Quantum bond vibrations in a C₁₃H₉ skeleton with two five-membered rings and one seven-membered ring

In a Su–Schrieffer–Heeger model without Coulomb terms, 13 π electrons in all, each of spin ½, move on 13 carbon atoms, bonded along 1–2–3–4–5–1, 2–10–9–8–7–6–3, 7–13–12–11–8. The one-electron matrix h has −t on each of the 15 bonds, and each t is the coordinate of its own untruncated oscillator, with the potential (t − 1)²/κ and the quantum ω. In units of an unstrained bond's hopping, κ = 1 and ω = 0.1. Enclose the ground energy E, counted from the free oscillators' zero-point energy.

Bounds are rounded outwards (lower ones down, upper ones up), and both terms of a bond's energy are rounded so as to lower it. The tables' gaps come from the printed numbers.

At t = 1, det(x + h) = (x² + x − 1)(x⁴ − 5x² + 3)(x⁷ − x⁶ − 8x⁵ + 7x⁴ + 16x³ − 13x² − 5x + 2). The occupied Hückel levels are −2.407, −2.074, −1.456, −1.171, −0.835, −0.618, −0.275, the last singly, which before rounding give −17.399. A Lewis structure that doubles 2–10, 3–6, 4–5, 7–13, 8–9, 11–12, at t = 2, gives E ≤ −6·3 = −18.

At any geometry the electrons' energy is at least −tr|X|, with X = h − μ, and tr|X| ≤ tr(A + XA⁻¹X)/2 for every matrix A > 0. That is quadratic in the t's, so H lies above a set of softened harmonic oscillators. For μ = 0 and a diagonal A, each atom adds −A/2. A bond gains −ct², with c the mean of 1/A on its two atoms, and its ground energy is −c/(1 − κc) + (ω/2)(√(1 − κc) − 1).
A = 2.5, as in McClelland's bound, gives E ≥ −13·1.25 − 15(0.6667 + 0.0113) = −26.42. Better, take A = 2.4 on the nine atoms with two bonds and 2.8 on the four atoms with three bonds:
five bonds of type 2–2: c = 5/12, 1 − κc = 7/12, energy −0.7143 − 0.0119
eight bonds of type 2–3: c = 65/168, 1 − κc = 103/168, energy −0.6311 − 0.0109
two bonds of type 3–3: c = 5/14, 1 − κc = 9/14, energy −0.5556 − 0.01
So E ≥ −(9·2.4 + 4·2.8)/2 − 5·0.7262 − 8·0.642 − 2·0.5656 = −26.2982.

From above, relaxing the bonds to t = 1 + κp, with p the bond order, moves the levels to −3.75, −3.24, −2.39, −1.94, −1.32, −1.02, −0.38, at an elastic cost of 5.155. From the unrounded levels, that determinant gives E ≤ −22.538, and mixing in states with one phonon and one electron–hole pair gives E ≤ −22.612 (20 ms). The tables give upper minus lower bound relative to the upper bound's gain over Hückel, here 5.213. The choice A = |X|, with μ at the Fermi level, makes the inequality exact at one geometry, but here μ lies on the half-filled level, so |X| is singular. The first two rows are worked above, and the last bound is a separate certificate with a full matrix A.
A | E ≥ | gap
a number | −26.42 | 73%
by number of bonds | −26.2982 | 71%
optimized (30 ms) | −23.126 | 9.9%

The optimized A leaves frequencies of 0.16, 0.17, 0.32, 0.35, 0.41, 0.46, 0.55, 0.56, 0.65, 0.67, 0.69, 0.71, 0.75, 0.77, 0.79 times ω. Against the determinant it loses 0.588, 41% of that in the potential's minimum and 59% in zero-point energy, while the phonon admixture gains 0.074. Uncertified:
bonds | relaxed t | mean t in the lower bound
1–2, 8–11 | 1.51 | 1.54
1–5, 11–12 | 1.70 | 1.64
2–3, 7–8 | 1.39 | 1.40
2–10, 8–9 | 1.64 | 1.57
3–4, 7–13 | 1.58 | 1.54
3–6, 6–7 | 1.61 | 1.61
4–5, 12–13 | 1.62 | 1.64
9–10 | 1.61 | 1.66

one change | range of relaxed t | E ≥, optimized A | E ≤ | gap
ω = 0.03 | as above | −22.873 | −22.561 | 6.0%
ω = 0.3 | as above | −23.755 | −22.735 | 19%
ω = 0.5 | as above | −24.301 | −22.837 | 27%
ω = 1 | as above | −25.507 | −23.038 | 44%
κ = 0.1 | 1.04 to 1.07 | −18.021 | −17.922 | 19%
κ = 0.2 | 1.08 to 1.14 | −18.600 | −18.445 | 15%
κ = 0.3 | 1.13 to 1.20 | −19.171 | −18.967 | 13%
κ = 1.2 | 1.46 to 1.85 | −24.265 | −23.652 | 9.8%
κ = 1.5 | 1.56 to 2.08 | −25.993 | −25.213 | 10%